Closed-form bounds for benzo[c]phenanthrene in the Hubbard model

The molecule is C₁₈H₁₂, with the SMILES c1ccc2c(c1)ccc1ccc3ccccc3c12. Its 18 carbons, numbered in that order, have one π orbital each, and the 21 bonds are 1–2–3–4–5–6, 7–8–…–18, 1–6, 4–18, 5–7, 9–18 and 12–17. The Hamiltonian is H = −t Σ hᵢⱼ + U Σ nᵢ↑nᵢ↓, where hᵢⱼ = Σσ (c†ᵢσ cⱼσ + h.c.) hops along a bond. Here t = 1 and U = 2, so energies are in units of t.

We bracket E₀, the lowest energy of this finite lattice model with 18 π electrons, from the bond graph and its spectrum. Working figures are rounded, while bounds come from interval arithmetic.

Bounds are rounded outwards (lower ones down, upper ones up), and working figures to the nearest. Gaps and percentages come from the printed bounds, and a percentage after “at least” is rounded down.

The graph is bipartite, with the nine atoms 1, 3, 5, 8, 10, 12, 14, 16 and 18 on one sublattice and nine on the other, so by Lieb's theorem the ground state has spin 0. Its adjacency matrix A has no zero eigenvalues, and the eigenvalues are ±x, where y = x² solves y⁹ − 21y⁸ + 180y⁷ − 824y⁶ + 2213y⁵ − 3599y⁴ + 3518y³ − 1972y² + 568y − 64 = 0. So x = 2.5070, 2.1358, 1.7694, 1.4142 (twice), 1.1234, 1, 0.6622 and 0.5676. Dropping the repulsion gives E₀ ≥ −2Σx ≥ −25.188.

At half filling the repulsion equals Σ(nᵢ − 1)². Give each atom all of its repulsion and half of each hop. Its d neighbours act as one orbital with hopping √d/2, so that star's lowest energy is 0.5 − √(0.25 + d). With 12 of degree 2 and six of degree 3, E₀ ≥ −12×1.0000 − 6×1.3028 = −19.8168.

Langer and Mattis's bound splits H − 9 by spin, into two copies of Tσ + 0.5Σsᵢ(nᵢσ − ½), where Tσ is one spin's hopping and sᵢ = 2nᵢ,−σ − 1 = ±1 is conserved. With s the diagonal matrix of those signs, each is at least −½tr√(A² + 0.25 − 0.5(As + sA)). Changing sign on one sublattice reverses only the last term, so by concavity it can be dropped:
E₀ ≥ 9 − tr√(A² + 0.25) ≈ 9 − 2(2.5564 + 2.1935 + 1.8387 + 2×1.5000 + 1.2296 + 1.1180 + 0.8298 + 0.7564) = −18.0448, and the certified bound is E₀ ≥ −18.045.

Counting closed walks avoids the eigenvalues. From tr A² = 42, Jensen's inequality gives E₀ ≥ 9 − 18√(7/3 + 0.25) ≥ −19.931. The graph has 21 bonds, 30 two-bond paths, 44 three-bond paths, six three-armed stars and four 6-cycles, so tr A⁴ = 2×21 + 4×30 = 162 and tr A⁶ = 2×21 + 12×30 + 6×44 + 12×6 + 12×4 = 786. The Gauss rule with these moments of y = x² has nodes at the roots of 8y² − 51y + 47, 1.11744 and 5.25756, with weights 12.71366 and 5.28634. It can only overestimate √(y + 0.25), whose fourth derivative is negative, so E₀ ≥ −18.274, which recovers 88% of the 1.886 that Jensen lost.

From above, the free determinant has double occupancy 1/4 on each atom, so E₀ ≤ 9 − 2Σx ≤ −16.187.

The free determinant Φ can also be mixed with Σ(nᵢ↑ − ½)(nᵢ↓ − ½)Φ. Φ's bond orders pᵢⱼ = (sign A)ᵢⱼ are 0.616 (1–2), 0.712 (1–6), 0.709 (2–3), 0.578 (3–4), 0.533 (4–5), 0.489 (4–18), 0.570 (5–6), 0.520 (5–7), 0.761 (7–8), 0.522 (8–9) and 0.574 (9–18) up to symmetry. Before rounding, they have Σp⁴ = 3.167 over all pairs and Σp³ = 4.832 over bonds. By Wick's theorem the new state has norm² v = (18 + 2×3.167)/16 = 1.521, and lies (25.188 + 2×4.832)/(4v) = 5.728 above Φ. This two-state mixture has about −16.188 + 2.864 − √(2.864² + 4v), and gives E₀ ≤ −17.103.

With the two-state mixture, −18.045 ≤ E₀ ≤ −17.103, a gap of 5.5% of that state's binding energy from separate atoms. A matrix-product state of bond dimension 200 reaches −17.339, so at least 25% of that gap is on the upper side. Redoing the closed-form constructions at other U gives:

U | E₀ ≥ | ≤ free determinant | ≤ two-state mixture | gap to the best of these
0.25 | −24.094 | −24.062 | −24.079 | 0.062%
0.5 | −23.062 | −22.937 | −23.003 | 0.26%
1 | −21.178 | −20.687 | −20.941 | 1.1%
3 | −15.592 | −11.687 | −13.502 | 15%
4 | −13.643 | −7.187 | −10.027 | 36%